Raising a lower bound with cutting planes, one fixed square at a time: 7 electrons in 6 orbitals of the methyleneamidogen radical with its C–H4 bond stretched to 2.85 Å

The methyleneamidogen radical (CH₂N, SMILES C=[N]), with its C–H4 bond stretched from 1.10 to 2.85 Å. It lies in the xy plane. Bond lengths in Å: C–N 1.21. We keep 7 electrons in 6 localized ROHF/cc-pVDZ orbitals of the doublet, and freeze the other 8. Filled in the mean field: 1 = sp(N), 2 = π(C–N), 3 = πz(C–N). Half filled: 4 = s(H4). Empty: 5 = πz*(C–N), 6 = π*(C–N).

Let a_p and b_p remove an up and a down electron from orbital p, and E_pq = a_p†a_q + b_p†b_q. Then H = Σ h_pq E_pq + ½ Σ (pq|rs) (E_pq E_rs − δ_qr E_ps) is defined by these rounded integrals, with h_pq = h_qp and (pq|rs) = (qp|rs) = (rs|pq). Any others are set to zero. That can drop small repulsion integrals, apart from their mean field, which we add to h. With that and the rounding, this H is only a model of the active space. Energies are in millihartree.
h11 = −3363, h22 = −2892, h33 = −3015, h44 = −1450, h55 = −2624, h66 = −2786, h12 = 14, h14 = 3, h16 = 16, h24 = 88, h26 = 356, h35 = 351, h46 = −100
(11|11) = 777, (11|22) = 430, (11|33) = 495, (11|44) = 137, (11|55) = 475, (11|66) = 535, (22|22) = 498, (22|33) = 460, (22|44) = 182, (22|55) = 471, (22|66) = 512, (33|33) = 527, (33|44) = 159, (33|55) = 513, (33|66) = 492, (44|44) = 624, (44|55) = 169, (44|66) = 175, (55|55) = 544, (55|66) = 504, (66|66) = 571
(12|12) = 31, (13|13) = 46, (15|15) = 52, (16|16) = 68, (23|23) = 21, (24|24) = 3, (25|25) = 21, (26|26) = 159, (35|35) = 150, (36|36) = 16, (46|46) = 4, (56|56) = 22
(11|14) = −4, (11|16) = −6, (11|24) = −26, (11|26) = −171, (11|35) = −175, (11|46) = 27, (22|12) = −3, (22|24) = −20, (22|26) = 4, (22|35) = −3, (22|46) = 13, (33|24) = −22, (33|26) = −48, (33|35) = −54, (33|46) = 17, (44|12) = 4, (44|16) = −6, (44|24) = 23, (44|26) = 29, (44|35) = 18, (44|46) = −29, (55|24) = −20, (55|26) = −5, (55|35) = −7, (55|46) = 14, (66|14) = −2, (66|16) = −3, (66|24) = −24, (66|26) = −49, (66|35) = −49, (66|46) = 19
(12|14) = −4, (12|16) = −43, (12|26) = 4, (12|35) = 2, (13|15) = −46, (13|23) = −2, (13|25) = 3, (14|16) = 5, (15|25) = −7, (16|26) = −6, (23|25) = 4, (23|34) = −2, (23|36) = −4, (23|56) = 19, (24|26) = 8, (24|35) = 6, (24|46) = −2, (25|36) = 15, (25|45) = −2, (25|56) = 4, (26|35) = 122, (26|46) = −13, (34|56) = −2, (35|46) = −10, (36|56) = −4

E₀ is the lowest energy of this finite-basis H for 7 electrons with total spin 1/2. ⟨H⟩ is linear in the moments γ_pq = ⟨E_pq⟩ and Γ(pq|rs) = ⟨E_pq E_rs⟩ − δ_qr γ_ps, the spin-free one- and two-electron reduced density matrices (RDMs). As H is real, we can take the state to be real, with γ_pq = γ_qp and Γ(pq|rs) = Γ(rs|pq) = Γ(qp|sr). Minimizing ⟨H⟩ over all values of the moments that meet a chosen set of necessary conditions is a semidefinite program, and gives a lower bound (the variational 2-RDM method, or bootstrap).

Our operators are the excitations E_pq, the triplet excitations M_pq = √6 b_p†a_q, the singlet pairs S_pq = b_q a_p + b_p a_q, the triplet pairs T_pq = √6 a_q a_p, the hole pairs S† and T†, and c_p = √2 a_p and c†. The square roots only clear fractions. Averaging a state over all directions of its spin leaves γ and Γ unchanged, so we always do so, for trial states too. Then γ and Γ determine the averages of our operators' products, through ⟨a_p†a_q⟩ = γ_pq/2, ⟨a_p†b_r†b_s a_q⟩ = [2Γ(pq|rs) + Γ(ps|rq)]/6 and ⟨a_p†a_r†a_s a_q⟩ = [Γ(pq|rs) − Γ(ps|rq)]/6, and the same with a and b exchanged.

The N-representability conditions that we impose are:
- Sum rules, two for the number of electrons and one for the total spin: Σ γ_pp = 7, Σ_r Γ(pq|rr) = 6γ_pq and Σ Γ(pq|qp) = −12.
- The square O†O has ⟨O†O⟩ ≥ 0 for every real combination O of the operators in a chosen basis, so that their moment matrix ⟨A†B⟩ is positive semidefinite. It has a block for each type of operator, and the constant 1 counts as type E. Complete blocks give the P (S, T), Q (S†, T†) and G (E, M) conditions.

For a cubic operator O, the three-body terms cancel in the anticommutator {O†, O} = O†O + OO†, which we take as its square. So ⟨{O†, O}⟩ ≥ 0 is one more condition on the same moments (Erdahl). Cubic operators in the basis get blocks of their own, with entries ⟨{A†, B}⟩. The blocks Ec and Ma hold the products E_pq c_r (spin 1/2) and M_pq a_r (spin 3/2), and if complete they give the T2 condition. Sc and Ta hold S_pq c_r (spin 1/2) and T_pq a_r (spin 3/2), and give T1. Not all are independent, as S_pq c_r + S_qr c_p + S_rp c_q = 0.

This H is small enough to diagonalize, so we do that first. To make a trial state, we take the main kets of the exact lowest state, and optimize and round their amplitudes. This trial state, which we don't normalize, gives an upper bound. In its kets, pq creates the singlet pair a_p†b_q† + a_q†b_p†, pp creates a_p†b_p†, and a lone p creates a_p†.
ψ = 500|11 22 33 4⟩ − 81|11 33 66 4⟩ − 73|11 22 55 4⟩ − 31|11 26 35 4⟩ + 27|11 55 66 4⟩ − 25|22 33 66 4⟩ + 19|11 23 56 4⟩ − 18|22 33 55 4⟩ + 17|11 22 35 4⟩ − 16|11 26 33 4⟩ − 13|11 33 55 4⟩ − 10|11 22 66 4⟩ − 8|11 33 66 2⟩ + 6|11 33 44 6⟩ + 5|11 33 44 2⟩ − 5|11 35 66 4⟩ + 4|11 22 35 6⟩ + 4|11 26 55 4⟩ + 4|22 35 66 4⟩ + 4|26 33 55 4⟩ + 3|11 35 44 2⟩ + 3|11 55 66 2⟩ − 3|12 33 55 4⟩ + 3|22 55 66 4⟩ + 3|33 55 66 4⟩ − 2|11 44 55 6⟩ + 2|22 33 44 6⟩
Its energy is U ≈ −11984.011, and its correlation energy, counted from its first ket, is 93. The orbitals hold 1.99, 1.91, 1.92, 1.00, 0.08 and 0.09 electrons, each rounded separately. By the gap we mean U minus the lower bound, and by a gain or loss a rise or fall of the lower bound. We also use E₀ to judge our progress and decide when to stop.

We start with every linear and quadratic operator in the basis. The bound is then −11989.23.

Instead of enlarging the basis, we now add cutting planes: single conditions ⟨{O†, O}⟩ ≥ 0, in which O has up to 5 terms with fixed coefficients. The most violated cut on a few operators is the lowest eigenvector of their moment matrix at the minimizer. We also try 1 − θ times that matrix plus θ times the trial state's, which favours an O that nearly annihilates ψ. The eigenvectors are scaled and rounded to integers.

If the square averages to −v at the minimizer and to s in ψ, then moving the minimizer a fraction v/(v + s) of the way to ψ satisfies the cut. So its gain has the ceiling gap × v/(v + s). At each step we search the cubic operators for small sets that give a violated cut, and shortlist up to ten by cheap estimates that use ψ. We make their cuts for θ = 0, 0.5, 0.8 and 0.95, and discard any that the minimizer satisfies. We try the rest by solving again, and keep the best. Those that we show or work through are picked afterwards: the winner, and a random sample that favours cuts from the same set. Choices are made before rounding, and ties or very near ties are broken arbitrarily. Gains, losses and computed bounds follow from the rounded gaps, so a very small gain or loss shows as zero. Moments, matrix entries, weights and other diagnostics are each rounded from unrounded values, so they can disagree in the last digits, or show as zero when small. Numbers are computed in floating point unless they are called proved. Proved bounds are rounded outwards, and the windows between them come from the printed numbers, as do percentages. By the minimizer we mean the optimal moments, taken near their analytic centre if they aren't unique.

Step 1, showing only what we keep:
step | gap | θ | O | ⟨{O†, O}⟩ | in ψ | ceiling | gain
1 | 5.22 | 0 | 4 M32a6 − 3 M65a6 − 2 M22a5 − 2 M23a6 + M62a5 | −1.0 | 0.12 | 4.7 | 0.32

The dual solution is a certificate: it writes ⟨H⟩ as the bound plus nonnegative terms, such as weighted squares. A term's slack is its value in ψ, so the slacks add up to the gap and show where the bound, or ψ, falls short. In a tight certificate, an operator's square can therefore have a large weight only if the operator nearly annihilates ψ. A certificate's split into squares isn't unique, so squares that we quote in different places can come from different splits.

Step 2. The gap is 4.90. We try 20 cuts, and show 7.
Terms with most slack, taking at most one from each block: the square of E35 + 0.95 E26 − 0.68 E11 + 2.29 + … with weight 181 has 1.6.
The minimizer has Γ(25|52) = −0.085 (−0.071 in ψ; coefficient 21 in ⟨H⟩, counting every term with this moment) and Γ(23|32) = −1.810 (−1.837 in ψ; coefficient 21 in ⟨H⟩). For A = M53a5, B = M22a3, C = M32a6 and D = M22a5,
⟨{A†, A}⟩ = 3γ55 − Γ(33|55) − 2Γ(35|53) − 3Γ(55|55) = 0.0144
⟨{A†, B}⟩ = Γ(22|55) + 2Γ(25|52) = −0.038, ⟨{B†, B}⟩ = 3γ22 − 3Γ(22|22) − Γ(22|33) − 2Γ(23|32) = 0.046
⟨{A†, C}⟩ = 0, ⟨{B†, C}⟩ = −3Γ(23|63) = −0.010, ⟨{C†, C}⟩ = 3γ33 − 2Γ(22|33) + Γ(22|66) − Γ(23|32) − Γ(26|62) − 2Γ(33|66) − Γ(36|63) = 0.006
⟨{A†, D}⟩ = −Γ(22|35) − 2Γ(23|52) = 0.014, ⟨{B†, D}⟩ = −Γ(22|35) − 2Γ(23|52) = 0.014, ⟨{C†, D}⟩ = −2Γ(23|65) − Γ(25|63) = 0.024, ⟨{D†, D}⟩ = 3γ22 − 3Γ(22|22) − Γ(22|55) − 2Γ(25|52) = 0.15
In ψ, these entries are 0.0159; −0.0259, 0.050; 0, 0.005, 0.0077; 0.0084, 0.0084, 0.025, 0.118.
θ | O | ⟨{O†, O}⟩ | in ψ | ceiling | gain
0 | 4A + 3B + 2C − D | −0.51 | 0.074 | 4.3 | 0.13
0.8 | 5A + 3B + 2C − D | −0.63 | 0.045 | 4.6 | 0.15
0.95 | 11A + 6B − 2D + 2C | −2.4 | 0.16 | 4.6 | 0.13
0.8 | 10 E43c6 − 8 E45c2 + 3 E42c5 − E46c5 | −7.4 | 7.1 | 2.50 | 0.02
0 | E43c5 − E45c3 | −0.18 | 0.030 | 4.2 | 0.03
0 | S34c5 − S45c3 | −0.18 | 0.030 | 4.2 | 0.03
0.8 | 2 S45c3 + S35c4 | −0.18 | 0.030 | 4.2 | 0.03
We keep the square of 5 M53a5 + 3 M22a3 + 2 M32a6 − M22a5. Since M32a6 puts an electron into the nearly full πz(C–N), and its adjoint puts an electron into the nearly full π(C–N), both nearly annihilate ψ, and its square averages to only 0.0077 there.

Step 3. The gap is 4.75. We try 20 cuts, and show 4.
Slack in each block or other part of the certificate, leaving out any that rounds to zero: E 3.18, M 0.57, S 0.30, S† 0.39, T† 0.18, cuts 0.13.
The minimizer has Γ(45|54) = −0.09 (−0.04 in ψ; coefficient 0 in ⟨H⟩) and Γ(34|43) = −0.980 (−0.962 in ψ; coefficient 0 in ⟨H⟩). For A = S34c5 and B = S45c3,
⟨{A†, A}⟩ = 4 − 2γ33 − 2γ44 − 2γ55 + 2Γ(33|44) + Γ(33|55) + 2Γ(34|43) + Γ(44|55) = 0.00
⟨{A†, B}⟩ = −2 + γ33 + γ44 + γ55 − Γ(33|44) − Γ(34|43) + Γ(35|53) − Γ(44|55) − Γ(45|54) = 0.09, ⟨{B†, B}⟩ = 4 − 2γ33 − 2γ44 − 2γ55 + Γ(33|44) + Γ(33|55) + 2Γ(44|55) + 2Γ(45|54) = −0.04
In ψ, these entries are 0.035; 0.02, 0.035.
θ | O | ⟨{O†, O}⟩ | in ψ | ceiling | gain
0 | A − B | −0.22 | 0.030 | 4.2 | 0.03
0.8 | 8 E32c4 + 8 E56c4 − 5 E54c6 − 4 E34c2 − E54c2 | −12 | 4.9 | 3.4 | 0.04
0.95 | E43c5 − E45c3 | −0.22 | 0.030 | 4.2 | 0.04
0.5 | 8 S34c6 − 6 S45c2 + 4 S24c5 − S46c5 | −7.0 | 5.3 | 2.70 | 0.04
We keep the square of 8 E32c4 + 8 E56c4 − 5 E54c6 − 4 E34c2 − E54c2. Since E34c2 puts an electron into the nearly full πz(C–N), and its adjoint puts an electron into the nearly full π(C–N), both nearly annihilate ψ, and its square averages to only 0.12 there.

Step 4. The gap is 4.71. We try 23 cuts, and show 6.
The minimizer has Γ(36|63) = −0.097 (−0.083 in ψ; coefficient 16 in ⟨H⟩) and Γ(55|66) = 0.051 (0.040 in ψ). For A = E63c5 and B = E65c5,
⟨{A†, A}⟩ = 2γ66 + Γ(33|55) + 2Γ(36|63) − Γ(55|66) = −0.0047
⟨{A†, B}⟩ = Γ(35|55) + Γ(36|65) = −0.020, ⟨{B†, B}⟩ = γ66 + Γ(55|55) − Γ(55|66) = 0.10
In ψ, these entries are 0.014; −0.013, 0.10.
θ | O | ⟨{O†, O}⟩ | in ψ | ceiling | gain
0 | 4A + B | −0.14 | 0.22 | 1.83 | 0.04
0.8 | 5A + B | −0.22 | 0.32 | 1.92 | 0.05
0.5 | 4 S33c5 − 3 S55c3 − S11c5 | −0.28 | 0.30 | 2.27 | 0.04
0.8 | 19 S66c1 − 15 S55c1 + 3 S22c1 − 2 S33c1 | −17 | 7.4 | 3.3 | 0.12
0 | 3 S44c2 − S45c3 − S46c2 | −0.19 | 0.043 | 3.8 | 0.04
0.5 | 4 S44c2 − S46c2 | −0.24 | 0.033 | 4.1 | 0.05
We keep the square of 19 S66c1 − 15 S55c1 + 3 S22c1 − 2 S33c1. To see why S55c1 and S33c1 go together, note that S55c1|11 22 55 4⟩ = S33c1|11 22 33 4⟩. These kets have amplitudes −73 and 500 in ψ, so they cancel in S55c1 + 0.15 S33c1. Its square averages to 0.030 in ψ, against 0.20 for S55c1 alone.

Step 5. The gap is 4.59. We try 24 cuts, and show 6.
The minimizer has Γ(36|63) = −0.097 (−0.083 in ψ; coefficient 16 in ⟨H⟩) and Γ(23|32) = −1.813 (−1.837 in ψ; coefficient 21 in ⟨H⟩). For A = M62a6, B = M32a3 and C = M32a5,
⟨{A†, A}⟩ = 3γ66 − Γ(22|66) − 2Γ(26|62) − 3Γ(66|66) = 0.0178
⟨{A†, B}⟩ = −Γ(33|66) − 2Γ(36|63) = 0.0402, ⟨{B†, B}⟩ = 3γ33 − Γ(22|33) − 2Γ(23|32) − 3Γ(33|33) = 0.045
⟨{A†, C}⟩ = −Γ(35|66) − 2Γ(36|65) = −0.0046, ⟨{B†, C}⟩ = Γ(22|35) − Γ(23|52) − 3Γ(33|35) = −0.066, ⟨{C†, C}⟩ = 3γ33 − 2Γ(22|33) + Γ(22|55) − Γ(23|32) − Γ(25|52) − 2Γ(33|55) − Γ(35|53) = 0.31
In ψ, these entries are 0.017; 0.026, 0.050; −0.008, −0.050, 0.27.
θ | O | ⟨{O†, O}⟩ | in ψ | ceiling | gain
0 | 5A − 4B − C | −0.62 | 0.14 | 3.7 | 0.06
0.5 | 7A − 5B − C | −1.1 | 0.15 | 4.0 | 0.06
0.8 | 9A − 6B − C | −1.7 | 0.18 | 4.2 | 0.06
0.8 | 9 M62a6 − 7 M32a3 − 3 M55a6 − 2 M42a6 + M53a6 | −3.1 | 0.37 | 4.1 | 0.07
0.95 | 2 M62a6 − M32a3 | −0.045 | 0.013 | 3.6 | 0.02
0.8 | 4 S44c2 − S46c2 | −0.20 | 0.033 | 3.9 | 0.02
We keep the square of 9 M62a6 − 7 M32a3 − 3 M55a6 − 2 M42a6 + M53a6.

Step 6. The gap is 4.52. We try 22 cuts, and show 7.
The minimizer has Γ(24|46) = 0.13 (0.03 in ψ; coefficient −4 in ⟨H⟩) and Γ(24|42) = −0.973 (−0.957 in ψ; coefficient 3 in ⟨H⟩). For A = S24c6, B = S44c2, C = S46c2 and D = S66c4,
⟨{A†, A}⟩ = 4 − 2γ22 − 2γ44 − 2γ66 + 2Γ(22|44) + Γ(22|66) + 2Γ(24|42) + Γ(44|66) = 0.001
⟨{A†, B}⟩ = 2γ46 + 2Γ(24|62) − 2Γ(44|46) = −0.005, ⟨{B†, B}⟩ = 8 − 4γ22 − 8γ44 + 4Γ(22|44) + 4Γ(44|44) = −0.0001
⟨{A†, C}⟩ = −2 + γ22 + γ44 + γ66 − Γ(22|44) − Γ(24|42) + Γ(26|62) − Γ(44|66) − Γ(46|64) = 0.011, ⟨{B†, C}⟩ = −4γ46 + 2Γ(22|46) + 4Γ(44|46) = 0.034, ⟨{C†, C}⟩ = 4 − 2γ22 − 2γ44 − 2γ66 + Γ(22|44) + Γ(22|66) + 2Γ(44|66) + 2Γ(46|64) = 0.09
⟨{A†, D}⟩ = 2γ26 − 2Γ(24|46) − 2Γ(26|44) − 2Γ(26|66) = −0.29, ⟨{B†, D}⟩ = −4Γ(26|46) = −0.10, ⟨{C†, D}⟩ = 2γ26 + 2Γ(24|46) − 2Γ(26|66) = 0.11, ⟨{D†, D}⟩ = 8 − 4γ44 − 8γ66 + 4Γ(44|66) + 4Γ(66|66) = 3.88
In ψ, these entries are 0.037; 0.003, 0.0018; 0.019, 0.004, 0.037; −0.085, −0.068, −0.08, 3.88.
θ | O | ⟨{O†, O}⟩ | in ψ | ceiling | gain
0 | 8A + 6B − 3C + D | −4.0 | 4.2 | 2.20 | 0.02
0.5 | 15B + 8A − 5C + D | −10 | 3.6 | 3.3 | 0.04
0.8 | 33B − 8C + 6A + D | −23 | 2.6 | 4.1 | 0.06
0.95 | 40B − 5C + A + D | −18 | 1.4 | 4.2 | 0.02
0.8 | 5 M62a6 − 3 M32a3 + 2 M42a6 + 2 M43a5 | −0.60 | 0.14 | 3.7 | 0.02
0 | 6 S33c5 + 2 S23c6 − 2 S24c5 − 2 S34c6 − S11c5 | −0.82 | 0.53 | 2.75 | 0.03
0.95 | 7 S56c1 + S23c1 | −0.29 | 0.30 | 2.22 | 0.02
We keep the square of 33 S44c2 − 8 S46c2 + 6 S24c6 + S66c4.

Step 7. The gap is 4.46. We try 20 cuts, and show 6.
The minimizer has γ35 = 0.070 (0.062 in ψ; coefficient 702 in ⟨H⟩) and Γ(36|63) = −0.097 (−0.083 in ψ; coefficient 16 in ⟨H⟩). For A = M33a5, B = M53a5, C = M65a6, D = M22a3 and F = M64a5,
⟨{A†, A}⟩ = 3γ33 − 3Γ(33|33) − Γ(33|55) − 2Γ(35|53) = 0.0193
⟨{A†, B}⟩ = 3γ35 − 3Γ(33|35) − 3Γ(35|55) = 0.0050, ⟨{B†, B}⟩ = 3γ55 − Γ(33|55) − 2Γ(35|53) − 3Γ(55|55) = 0.016
⟨{A†, C}⟩ = Γ(33|66) + 2Γ(36|63) = −0.0374, ⟨{B†, C}⟩ = Γ(35|66) + 2Γ(36|65) = 0.0048, ⟨{C†, C}⟩ = 3γ66 − Γ(55|66) − 2Γ(56|65) − 3Γ(66|66) = 0.0553
⟨{A†, D}⟩ = Γ(22|35) + 2Γ(23|52) = −0.0025, ⟨{B†, D}⟩ = Γ(22|55) + 2Γ(25|52) = −0.0345, ⟨{C†, D}⟩ = 0, ⟨{D†, D}⟩ = 3γ22 − 3Γ(22|22) − Γ(22|33) − 2Γ(23|32) = 0.053
⟨{A†, F}⟩ = −Γ(33|46) − 2Γ(34|63) = 0.005, ⟨{B†, F}⟩ = −2Γ(34|65) − Γ(35|64) = −0.011, ⟨{C†, F}⟩ = Γ(45|56) − Γ(46|55) + 3Γ(46|66) = 0.023, ⟨{D†, F}⟩ = 0, ⟨{F†, F}⟩ = 3γ66 + Γ(44|55) − 2Γ(44|66) − Γ(45|54) − Γ(46|64) − 2Γ(55|66) − Γ(56|65) = 0.19
In ψ, these entries are 0.0159; 0, 0.0159; −0.0259, 0.00835, 0.0494; −0.00835, −0.0259, 0, 0.050; 0.0006, −0.0017, 0.003, 0, 0.174.
θ | O | ⟨{O†, O}⟩ | in ψ | ceiling | gain
0 | 4A − 4B + 3C − 2D − F | −0.49 | 0.19 | 3.2 | 0.04
0.5 | 7A − 7B + 5C − 3D − F | −1.5 | 0.22 | 3.9 | 0.06
0.8 | 10A − 10B + 7C − 4D − F | −2.8 | 0.29 | 4.0 | 0.07
0.95 | 19A − 17B + 13C − 6D − F | −8.4 | 0.63 | 4.1 | 0.06
0.8 | 5 M62a6 − 3 M32a3 + 2 M42a6 | −0.47 | 0.15 | 3.4 | 0.01
0.8 | 6 S44c1 − S46c1 | −0.26 | 0.023 | 4.1 | 0.06
We keep the square of 10 M33a5 − 10 M53a5 + 7 M65a6 − 4 M22a3 − M64a5.

Step 8. The gap is 4.39. We try 16 cuts, and show 7.
The minimizer has Γ(11|46) = 0.028 (0.006 in ψ; coefficient 54 in ⟨H⟩). For A = S44c1 and B = S46c1,
⟨{A†, A}⟩ = 8 − 4γ11 − 8γ44 + 4Γ(11|44) + 4Γ(44|44) = −0.0016
⟨{A†, B}⟩ = −4γ46 + 2Γ(11|46) + 4Γ(44|46) = 0.0246, ⟨{B†, B}⟩ = 4 − 2γ11 − 2γ44 − 2γ66 + Γ(11|44) + Γ(11|66) + 2Γ(44|66) + 2Γ(46|64) = 0.12
In ψ, these entries are 0.00243; 0.0126, 0.087.
θ | O | ⟨{O†, O}⟩ | in ψ | ceiling | gain
0 | 4A − B | −0.10 | 0.025 | 3.5 | 0.05
0.5 | 5A − B | −0.17 | 0.022 | 3.9 | 0.05
0.8 | 6A − B | −0.23 | 0.023 | 4.0 | 0.05
0.95 | 6 S33c5 + 2 S23c6 − S11c5 | −0.36 | 0.20 | 2.82 | 0.03
0 | 5 S33c5 − 2 S55c3 − S11c5 + S23c6 | −0.41 | 0.19 | 3.0 | 0.07
0.8 | 5 S33c5 − 2 S55c3 − S11c5 | −0.30 | 0.32 | 2.12 | 0.03
0 | 2 T23a5 − T24a6 − T34a5 | −0.092 | 0.045 | 2.95 | 0.02
We keep the square of 5 S33c5 − 2 S55c3 − S11c5 + S23c6.

Step 9. The gap is 4.32. We try 21 cuts, and show 5.
The minimizer has γ55 = 0.088 (0.079 in ψ) and Γ(22|33) = 3.686 (3.715 in ψ). For A = T23a5, B = T24a6 and C = T34a5,
⟨{A†, A}⟩ = 6 − 3γ22 − 3γ33 − 3γ55 + Γ(22|33) + Γ(22|55) − Γ(23|32) − Γ(25|52) + Γ(33|55) − Γ(35|53) = 0.001
⟨{A†, B}⟩ = Γ(34|56) − Γ(36|54) = 0.010, ⟨{B†, B}⟩ = 6 − 3γ22 − 3γ44 − 3γ66 + Γ(22|44) + Γ(22|66) − Γ(24|42) − Γ(26|62) + Γ(44|66) − Γ(46|64) = 0.010
⟨{A†, C}⟩ = 3γ24 + Γ(23|34) − Γ(24|33) − Γ(24|55) + Γ(25|54) = 0.019, ⟨{B†, C}⟩ = Γ(23|65) − Γ(25|63) = −0.009, ⟨{C†, C}⟩ = 6 − 3γ33 − 3γ44 − 3γ55 + Γ(33|44) + Γ(33|55) − Γ(34|43) − Γ(35|53) + Γ(44|55) − Γ(45|54) = 0.024
In ψ, these entries are 0.0077; 0, 0.018; 0, −0.0096, 0.015.
θ | O | ⟨{O†, O}⟩ | in ψ | ceiling | gain
0 | 2A − B − C | −0.10 | 0.045 | 3.0 | 0.02
0.8 | A − B − C | −0.041 | 0.022 | 2.81 | 0.02
0.5 | 22 S55c3 − 5 S26c5 + 4 S16c5 + S11c3 + S24c5 | −6.4 | 1.7 | 3.4 | 0.06
0.5 | 5 S44c1 − S46c1 | −0.17 | 0.022 | 3.8 | 0.06
0 | 2 T23a5 − T24a6 − T34a5 + T35a6 | −0.13 | 0.040 | 3.3 | 0.04
We keep the square of 5 S44c1 − S46c1.

Step 10. The gap is 4.26. We try 23 cuts, and show 5.
The minimizer has γ55 = 0.088 (0.079 in ψ) and Γ(22|33) = 3.685 (3.715 in ψ). For A = T23a5, B = T24a6 and C = T34a5,
⟨{A†, A}⟩ = 6 − 3γ22 − 3γ33 − 3γ55 + Γ(22|33) + Γ(22|55) − Γ(23|32) − Γ(25|52) + Γ(33|55) − Γ(35|53) = 0.002
⟨{A†, B}⟩ = Γ(34|56) − Γ(36|54) = 0.009, ⟨{B†, B}⟩ = 6 − 3γ22 − 3γ44 − 3γ66 + Γ(22|44) + Γ(22|66) − Γ(24|42) − Γ(26|62) + Γ(44|66) − Γ(46|64) = 0.009
⟨{A†, C}⟩ = 3γ24 + Γ(23|34) − Γ(24|33) − Γ(24|55) + Γ(25|54) = 0.016, ⟨{B†, C}⟩ = Γ(23|65) − Γ(25|63) = −0.010, ⟨{C†, C}⟩ = 6 − 3γ33 − 3γ44 − 3γ55 + Γ(33|44) + Γ(33|55) − Γ(34|43) − Γ(35|53) + Γ(44|55) − Γ(45|54) = 0.023
In ψ, these entries are 0.0077; 0, 0.018; 0, −0.0096, 0.015.
θ | O | ⟨{O†, O}⟩ | in ψ | ceiling | gain
0 | 2A − B − C | −0.080 | 0.045 | 2.73 | 0.02
0.8 | A − B − C | −0.036 | 0.022 | 2.64 | 0.01
0 | 5 M32a6 + 2 M42a5 + 2 M43a6 − 2 M52a6 − M22a5 | −0.43 | 0.35 | 2.35 | 0.02
0.8 | 24 S55c3 − 6 S26c5 + 3 S16c5 + S11c3 + S46c3 | −6.7 | 1.5 | 3.5 | 0.04
0 | 2 T23a5 − T24a6 − T34a5 + T35a6 | −0.11 | 0.040 | 3.1 | 0.03
We keep the square of 24 S55c3 − 6 S26c5 + 3 S16c5 + S11c3 + S46c3. Note that S55c3|22 33 55 4⟩ = S11c3|11 22 33 4⟩. These kets have amplitudes −18 and 500 in ψ, so they cancel in S55c3 + 0.036 S11c3. Its square averages to 0.0092 in ψ, against 0.019 for S55c3 alone.

Step 11. The gap is 4.22. We try 18 cuts, and show 8.
The minimizer has Γ(23|56) = −0.086 (−0.076 in ψ; coefficient 38 in ⟨H⟩) and Γ(36|65) = −0.007 (−0.001 in ψ; coefficient −8 in ⟨H⟩). For A = M53a5, B = M62a5, C = M63a6 and D = M65a6,
⟨{A†, A}⟩ = 3γ55 − Γ(33|55) − 2Γ(35|53) − 3Γ(55|55) = 0.0143
⟨{A†, B}⟩ = −2Γ(23|56) − Γ(26|53) = 0.0712, ⟨{B†, B}⟩ = 3γ66 + Γ(22|55) − 2Γ(22|66) − Γ(25|52) − Γ(26|62) − 2Γ(55|66) − Γ(56|65) = 0.303
⟨{A†, C}⟩ = −Γ(55|66) − 2Γ(56|65) = −0.0435, ⟨{B†, C}⟩ = Γ(23|56) − Γ(26|53) = −0.188, ⟨{C†, C}⟩ = 3γ66 − Γ(33|66) − 2Γ(36|63) − 3Γ(66|66) = 0.138
⟨{A†, D}⟩ = Γ(35|66) + 2Γ(36|65) = −0.0006, ⟨{B†, D}⟩ = Γ(25|56) − Γ(26|55) + 3Γ(26|66) = 0.053, ⟨{C†, D}⟩ = −Γ(35|66) − 2Γ(36|65) = 0.0006, ⟨{D†, D}⟩ = 3γ66 − Γ(55|66) − 2Γ(56|65) − 3Γ(66|66) = 0.060
In ψ, these entries are 0.01587; 0.0643, 0.277; −0.04177, −0.1634, 0.117; 0.0084, 0.0515, −0.0084, 0.049.
θ | O | ⟨{O†, O}⟩ | in ψ | ceiling | gain
0 | 6A − 4B − 3C + 3D | −0.52 | 0.21 | 3.0 | 0.04
0.5 | 6A − 3B − 2C + 2D | −0.40 | 0.11 | 3.3 | 0.05
0.8 | 8A − 2B + D | −0.31 | 0.043 | 3.7 | 0.02
0.95 | 16A + 3C − 2B | −0.36 | 0.059 | 3.6 | 0.01
0.8 | E25c3 + E43c5 − E45c3 | −0.073 | 0.038 | 2.78 | 0.02
0 | 2 M42a6 + 2 M62a6 − M32a3 + M33a6 + M55a6 | −0.22 | 0.085 | 3.0 | 0.04
0.5 | 7 S56c1 + S23c1 | −0.29 | 0.30 | 2.07 | 0.03
0 | 2 T23a5 − T24a6 − T34a5 | −0.090 | 0.045 | 2.81 | 0.03
We keep the square of 6 M53a5 − 3 M62a5 − 2 M63a6 + 2 M65a6.

Step 12. The gap is 4.17. We try 12 cuts, and show 4.
The minimizer has Γ(26|35) = −0.344 (−0.311 in ψ; coefficient 244 in ⟨H⟩) and γ55 = 0.089 (0.079 in ψ). For A = S56c1 and B = S23c1,
⟨{A†, A}⟩ = 4 − 2γ11 − 2γ55 − 2γ66 + Γ(11|55) + Γ(11|66) + 2Γ(55|66) + 2Γ(56|65) = 0.0798
⟨{A†, B}⟩ = 2Γ(25|36) + 2Γ(26|35) = −0.5684, ⟨{B†, B}⟩ = 4 − 2γ11 − 2γ22 − 2γ33 + Γ(11|22) + Γ(11|33) + 2Γ(22|33) + 2Γ(23|32) = 3.73
In ψ, these entries are 0.0814; −0.531, 3.743.
θ | O | ⟨{O†, O}⟩ | in ψ | ceiling | gain
0 | 7A + B | −0.32 | 0.30 | 2.15 | 0.03
0.95 | S44c6 | −0.0017 | 0.0011 | 2.53 | 0.00
0 | 2 S34c5 − 2 S44c6 + S24c6 − S45c3 | −0.20 | 0.10 | 2.78 | 0.00
0.5 | T23a5 − T24a6 − T34a5 | −0.046 | 0.022 | 2.82 | 0.02
We keep the square of 7 S56c1 + S23c1. Note that S56c1|11 23 56 4⟩ = −2 S23c1|11 22 33 4⟩ and S56c1|11 26 35 4⟩ = S23c1|11 22 33 4⟩. In ψ, |11 23 56 4⟩, |11 26 35 4⟩ and |11 22 33 4⟩ have amplitudes 19, −31 and 500, so they cancel in S56c1 + 0.14 S23c1. Its square averages to 0.0061 in ψ, against 0.081 for S56c1 alone.

Steps 13 and 14, showing only what we keep:
step | gap | θ | O | ⟨{O†, O}⟩ | in ψ | ceiling | gain
13 | 4.14 | 0.95 | 21 S66c2 − 3 S55c2 + 2 S24c6 + S11c2 | −5.6 | 1.6 | 3.2 | 0.06
14 | 4.08 | 0.5 | 13 M52a5 + 11 M42a6 + 8 M53a6 − M52a3 | −6.9 | 4.4 | 2.49 | 0.03

With 14 cuts, the bound is −11988.06 and the gap is 4.05. We stop here, because our limited search finds no candidate that gains much, though a wider one might. These are the cuts' weights in the final certificate, and what each is now worth:
step | gain when added | weight now | loss if removed now
1 | 0.32 | 0.72 | 0.30
2 | 0.15 | 0.43 | 0.19
3 | 0.04 | 0.0035 | 0.01
4 | 0.12 | 0.0082 | 0.03
5 | 0.07 | 0.094 | 0.14
6 | 0.06 | 0.0065 | 0.13
7 | 0.07 | 0.066 | 0.16
8 | 0.07 | 0.14 | 0.02
9 | 0.06 | 0.44 | 0.04
10 | 0.04 | 0.025 | 0.13
11 | 0.05 | 0.19 | 0.05
12 | 0.03 | 0.21 | 0.07
13 | 0.06 | 0.023 | 0.08
14 | 0.03 | 0.0062 | 0.03
Putting the cuts' terms into the basis instead (45 more operators), so that the solver can choose the coefficients, leaves a gap of 3.79.

For comparison, we can always take the most violated cut that we find, with θ = 0. To offset the factors √6, we divide the violations in blocks Ma and Ta by 1.5 before comparing them. That gives these cuts and gaps: E43c5 − E45c3 → 5.19; 7 E42c6 − 2 E46c2 + E42c2 − E46c6 → 5.17; 4 S25c6 − 4 S26c5 + 2 S66c3 − S22c5 → 4.98; 2 E25c3 + 2 E43c5 − 2 E45c3 − 2 E63c5 + E65c3 → 4.93; 7 S22c6 − 7 S35c2 + 3 S33c6 − 2 S11c6 − S55c2 → 4.73; 12 S66c1 − 7 S55c1 + 2 S22c1 − S33c1 → 4.64; 7 S44c3 − 6 S46c3 − 4 S45c2 + 3 S24c5 − S46c5 → 4.63; 5 S33c5 − S11c5 + S23c6 − S24c5 + S46c3 → 4.58; 3 S44c2 − S46c2 → 4.55; 2 S24c6 − 2 S44c6 + S34c5 − S46c2 − S66c2 → 4.54. After as many cuts, the search above had 4.22.

Completing every cubic block would leave a gap of 1.198.

The sum-of-squares certificate for the conditions that we chose, rounded to rational numbers and verified in exact arithmetic, proves E₀ ≥ −11988.07.

With the trial state, we have proved −11988.07 ≤ E₀ ≤ −11984.01, a window of 4.06, or 4.4% of ψ's correlation energy. Our earlier diagonalization gave E₀ ≈ −11984.11, so the lower bound is off by 3.96 and the upper by 0.10.